Quantum energy of scalar vibrations on the prismatic pentagonal lattice at T = 1/4

The infinite prismatic pentagonal lattice has sites A, B and C in each cell (r₁,r₂). The bonds are A–B, A–B(−1,0), A–C(0,−1), B–C, C–C(1,0) and their translates, where a bare letter means cell 0. Each site has one displacement u, with mass 1 on A, B and 4 on C. Bonds have energy ½κ(u − u′)², with κ = 1 on every bond. With ħ and Boltzmann's constant 1, bound W, the excess of the quantum over the classical mean energy per mode.

Bounds are rounded outwards (lower ones down, upper ones up), and the gaps between them come from the printed numbers.

W is the mean of g = T(y coth y − 1), y = 2√x, over the eigenvalues x = ω² of D, the matrix of force constants with each row divided by the mass of its site. As a sum of 2Tx/(x + ν²) over Matsubara frequencies ν, g(x) has derivatives of alternating sign. The absolute entries of D map the site weights (2, 2, 1) to (11, 11, 5/2), at most 11/2 times as much, so x ≤ 11/2.

Each of the two sites A and B has one spring to mass 4 and two springs to mass 1, so Dᵢᵢ = 3 and (D²)ᵢᵢ = 3² + 1/4 + 2×1 = 45/4.
Site C has two springs to mass 4 and two springs to mass 1, so Dᵢᵢ = 1 and (D²)ᵢᵢ = 1² + 2×1/16 + 2×1/4 = 13/8.

For k = 0, 1, …, the moments mₖ = ⟨xᵏ⟩ begin 1, 7/3, 193/24, 779/24, 54083/384, 81237/128, 8985941/3072, 42039067/3072. The means of (11/2 − x)xᵏ begin 19/6, 115/24, 565/48, 4823/128, 107491/768, 1737343/3072.

A Gauss, Radau or Lobatto rule replaces the spectrum by a few weighted nodes with the same moments up to order K, fixing none, one or both ends of x's range as nodes. The others are the roots of a polynomial that is orthogonal under the weight which vanishes at those ends. The rule integrates a Hermite interpolant of g, whose remainder has one sign, so rules with a node at 0 give lower bounds and the others upper bounds.
K = 1: Lobatto gives (19/33) g(0) + (14/33) g(11/2), so W ≥ 0.391.
   Gauss gives g(7/3), so W ≤ 0.518.
K = 2: Radau gives (187/579) g(0) + (392/579) g(193/56), so W ≥ 0.459.
   Radau gives (722/909) g(115/76) + (187/909) g(11/2) ≈ 0.297 + 0.190, so W ≤ 0.487.
K = 3: Lobatto gives 0.2211 g(0) + 0.6409 g(113/46) + (85/616) g(11/2) ≈ 0 + 0.3439 + 0.1273, so W ≥ 0.4712.
   Gauss, from the roots of 88x² − 464x + 375, gives 0.5924 g(0.9965) + 0.40760 g(4.2762) ≈ 0.1587 + 0.3198, so W ≤ 0.4785.
K = 4: Radau, from the roots of 102000x² − 623096x + 728563, gives 0.1303 g(0) + 0.54411 g(1.5757) + 0.32560 g(4.5331) ≈ 0 + 0.21001 + 0.26536, so W ≥ 0.4753.
   Radau, from the roots of 131920x² − 579844x + 387035, gives 0.5066 g(0.8207) + 0.41354 g(3.5747) + 0.07987 g(11/2) ≈ 0.1154 + 0.2880 + 0.0737, so W ≤ 0.4771.
K = 5: Lobatto, from the roots of 6192560x² − 33491840x + 33577699, gives 0.1015 g(0) + 0.509993 g(1.32927) + 0.338903 g(4.07913) + 0.049634 g(11/2) ≈ 0 + 0.172397 + 0.257725 + 0.045802, so W ≥ 0.47592.
   Gauss, from the roots of 4556272x³ − 34885904x² + 69730971x − 30053783, gives 0.3676 g(0.5936) + 0.36691 g(2.3653) + 0.2655 g(4.698) ≈ 0.06333 + 0.19162 + 0.22146, so W ≤ 0.47641.

Gaps are relative to the last row's midpoint, W ≈ 0.476, and K = 9 is skipped.
K | W ≥ | W ≤ | gap/W
6 | 0.47616 | 0.47629 | 0.027%
7 | 0.476197 | 0.476233 | 0.0076%
8 | 0.4762152 | 0.4762245 | 0.0020%
10 | 0.47621948 | 0.47622015 | 0.00014%
11 | 0.47621968 | 0.47621987 | 4.0×10⁻⁵%
These rules and 20 exact moments took 0.08 s. The Wigner–Kirkwood series begins 7/9 − 193/270 + 3116/2835 − 54083/28350 ≈ −0.7456, with growing terms from the second on. Over a range of T, K = 8 gives:
T | W ≥ | W ≤
1 | 0.184244 | 0.184245
1/2 | 0.323614 | 0.323615
1/4 | 0.476215 | 0.476225
1/8 | 0.58503 | 0.58560
1/16 | 0.6443 | 0.6469

Taking diagonal elements on C alone, with moments 1, 1, 13/8, 31/8, 1563/128, 5815/128, …, bounds its kinetic energy per coordinate: 0.250517448 ≤ ⟨p²/2m⟩ ≤ 0.250517508, where classically it is 1/8.